Classical Heisenberg spins on the checkerboard lattice, with J₁, J₂, J₂′, J₃ and J₅

The infinite checkerboard lattice consists of the integer points (x, y) with x + y odd, with metric R² = x² + y². Only symmetries that also keep the grid of points with x and y both even count. Each site has a classical unit vector S in three dimensions, and H = Σ J Sᵢ·Sⱼ, counting each pair once, with couplings labelled by symmetry class.

class | R² | example | pairs per site
1 | 2 | (1,0) to (0,1) | 2
2 | 4 | (−1,0) to (1,0) | 1
2′ | 4 | (0,1) to (2,1) | 1
3 | 8 | (−1,0) to (1,2) | 2
5 | 16 | (−3,0) to (1,0) | 1

Bound the ground-state energy per site, E₀, for (J₁, J₂, J₂′, J₃, J₅) = (−12, 11, 11, −12, −2), (3, 3, 1, −3, 2), (4, 2, 2, 1, 1) and (−8, −2, 3, 2, 3).

Decimal bounds are rounded outwards (lower ones down, upper ones up). Gaps come from the printed bounds.

The Luttinger–Tisza method relaxes |S| = 1 on every site to ⟨|S|²⟩ = 1 on average. The energy is then a quadratic form in Fourier modes, so E₀ ≥ min λ(k), where λ is the lowest eigenvalue of Λ = ½ Σ J e^(ik·r), summed over the separations r from one sublattice to another. Here k·r = ux + vy, and the sublattices are those of (0,1) and (1,0). The nonzero upper entries are
Λ₁₁ = J₂ cos 2v + J₂′ cos 2u + 2J₃ cos 2u cos 2v + J₅ cos 4v
Λ₁₂ = 2J₁ cos u cos v
Λ₂₂ = J₂ cos 2u + J₂′ cos 2v + 2J₃ cos 2u cos 2v + J₅ cos 4u

Symmetric points of the zone, with some exact eigenvalues, are:
k₁ = (0°, 0°): J₂ + J₂′ + 2J₃ + J₅ − 2J₁, 2J₁ + J₂ + J₂′ + 2J₃ + J₅
k₂ = (90°, 0°): J₂ − J₂′ − 2J₃ + J₅, J₂′ + J₅ − J₂ − 2J₃
k₃ = (90°, 90°): 2J₃ + J₅ − J₂ − J₂′ (×2)

For (−12, 11, 11, −12, −2), in terms of each class's mean C = ⟨Sᵢ·Sⱼ⟩, the energy per site is E = −24C₁ + 11C₂ + 11C₂′ − 24C₃ − 2C₅ ≥ −72. A squared sum of the spins a, b, c, … of a cluster is never negative, and averaging it over the cluster's symmetry images constrains these means. Brackets give the classes of its pairs. Elaborate squares can do better than simple ones, but are listed only where they match the best bound from λ.
On the right triangle a (−1,0), b (1,0), c (1,2) [ab in class 2; bc in 2′; ac in 3], ⟨|2a + b − c|²⟩ = 6 + 4C₂ − 2C₂′ − 4C₃, so L₁ = 3 + 2C₂ − C₂′ − 2C₃ ≥ 0.
On the square a (1,0), b (0,1), c (2,1), d (1,2) [ab, ac, bd, cd in 1; ad, bc in 2′], ⟨|a − b − c + d|²⟩ = 4 − 8C₁ + 4C₂′, so L₂ = 1 − 2C₁ + C₂′ ≥ 0. So E + 48 = L₁ + 12L₂ + 9(1 + C₂) + 22(1 − C₃) + 2(1 − C₅) ≥ 0.
In floating point, λ = −28, 22, −48 at the symmetric points. The least found is −48, at k₃.
Collinear spins at azimuth k·r + φ on the site at r (one φ for each sublattice), with k = (90°, 90°), φ = (0°, 0°), all at polar angle 90° (as whenever none is given), have C = (0, −1, −1, 1, 1) and E = −48. So E₀ = −48. Relative to the size of the upper bound, the gaps were 50% (bonds) and 0 (squares). The lower bound used only ⟨|S|²⟩ = 1, so it holds for every mode. The uniform mode has eigenvalue −28, so at magnetization M, E ≥ −48 + 20M², and a field h ≥ 40, which adds −hM, saturates the spins.

For (3, 3, 1, −3, 2), E = 6C₁ + 3C₂ + C₂′ − 6C₃ + 2C₅ ≥ −18.
On (−1,0), (3,0), (1,2) [ac, bc in 3; ab in 5], ⟨|2c − a − b|²⟩ = 6 − 8C₃ + 2C₅, so L₃ = 3 − 4C₃ + C₅ ≥ 0.
On the sites of L₂, ⟨|a + b + c + d|²⟩ = 4 + 8C₁ + 4C₂′, so L₄ = 1 + 2C₁ + C₂′ ≥ 0.
On the square a (0,−1), b (−1,0), c (1,0), d (0,1) [ab, ac, bd, cd in 1; ad, bc in 2], ⟨|a + b + c + d|²⟩ = 4 + 8C₁ + 4C₂, so L₅ = 1 + 2C₁ + C₂ ≥ 0.
On a (−1,0), b (1,0), c (3,0), d (1,2) [ab, bc in 2; bd in 2′; ad, cd in 3; ac in 5], ⟨|a + b + c − d|²⟩ = 4 + 4C₂ − 2C₂′ − 4C₃ + 2C₅, so L₆ = 2 + 2C₂ − C₂′ − 2C₃ + C₅ ≥ 0. So E + 8 = L₃ + 2L₄ + L₅ + L₆ ≥ 0.
Here λ = −6, 6, −8 at the symmetric points. The least found is −8, at k₃.
Collinear spins with k = (90°, 90°), φ = (0°, 0°) have C = (0, −1, −1, 1, 1) and E = −8. So E₀ = −8. The gaps were 125% (bonds) and 0 (squares).

For (4, 2, 2, 1, 1), E = 8C₁ + 2C₂ + 2C₂′ + 2C₃ + C₅ ≥ −15.
On the centred square a (0,−1), b (2,−1), c (1,0), d (0,1), e (2,1) [ac, bc, cd, ce in 1; ad, be in 2; ab, de in 2′; ae, bd in 3], ⟨|a + b + 2c + d + e|²⟩ = 8 + 16C₁ + 4C₂ + 4C₂′ + 4C₃, so L₇ = 2 + 4C₁ + C₂ + C₂′ + C₃ ≥ 0. So E + 5 = 2L₇ + (1 + C₅) ≥ 0.
Here λ = −1, −1, −1 at the symmetric points. The least found is −5, at k = (45°, 45°).
Coplanar spins with k = (45°, 45°), φ = (0°, 180°) have C = (−1/2, 0, 0, 0, −1) and E = −5. So E₀ = −5. The gaps were 200% (bonds) and 0 (squares).

For (−8, −2, 3, 2, 3), E = −16C₁ − 2C₂ + 3C₂′ + 4C₃ + 3C₅ ≥ −28.
On the sites of L₅, ⟨|b + c − a − d|²⟩ = 4 − 8C₁ + 4C₂, so L₈ = 1 − 2C₁ + C₂ ≥ 0.
On (−1,0), (1,0), (3,0) [ab, bc in 2; ac in 5], L₉ = ⟨|a − b + c|²⟩ = 3 − 4C₂ + 2C₅ ≥ 0.
On the sites of L₆, ⟨|a − b + c + d|²⟩ = 4 − 4C₂ − 2C₂′ + 4C₃ + 2C₅, so L₁₀ = 2 − 2C₂ − C₂′ + 2C₃ + C₅ ≥ 0.
On the sites of L₇, ⟨|a + b − 2c + d + e|²⟩ = 8 − 16C₁ + 4C₂ + 4C₂′ + 4C₃, so L₁₁ = 2 − 4C₁ + C₂ + C₂′ + C₃ ≥ 0. So E + 13 = 2L₂ + 2L₈ + L₉ + L₁₀ + 2L₁₁ ≥ 0.
Here λ = −8, −6, 6 at the symmetric points. The least found is −12.2250, at k = (34.8°, 34.8°). A grid of N steps along each reciprocal period misses at most B(2π/N)²/8, where B sums bounds on Λ's second derivatives in those phases. With B = 44, the grids N = 8, 64, 8192 (refined only where needed, in interval arithmetic) have the least λ = −11.6024, −12.2143, −12.2250, and so prove E₀ ≥ −15.0, −12.268, −12.2251.
Coplanar spins with k = (34.8°, 34.8°), φ = (0°, 0°) have C = (0.674286, 0.348572, 0.348572, 0.121502, −0.756995) and E ≤ −12.2249. So −12.2251 ≤ E₀ ≤ −12.2249. The gaps were 129% (bonds), 6.3% (squares) and 0.0016% (Luttinger–Tisza, all from the grid and rounding).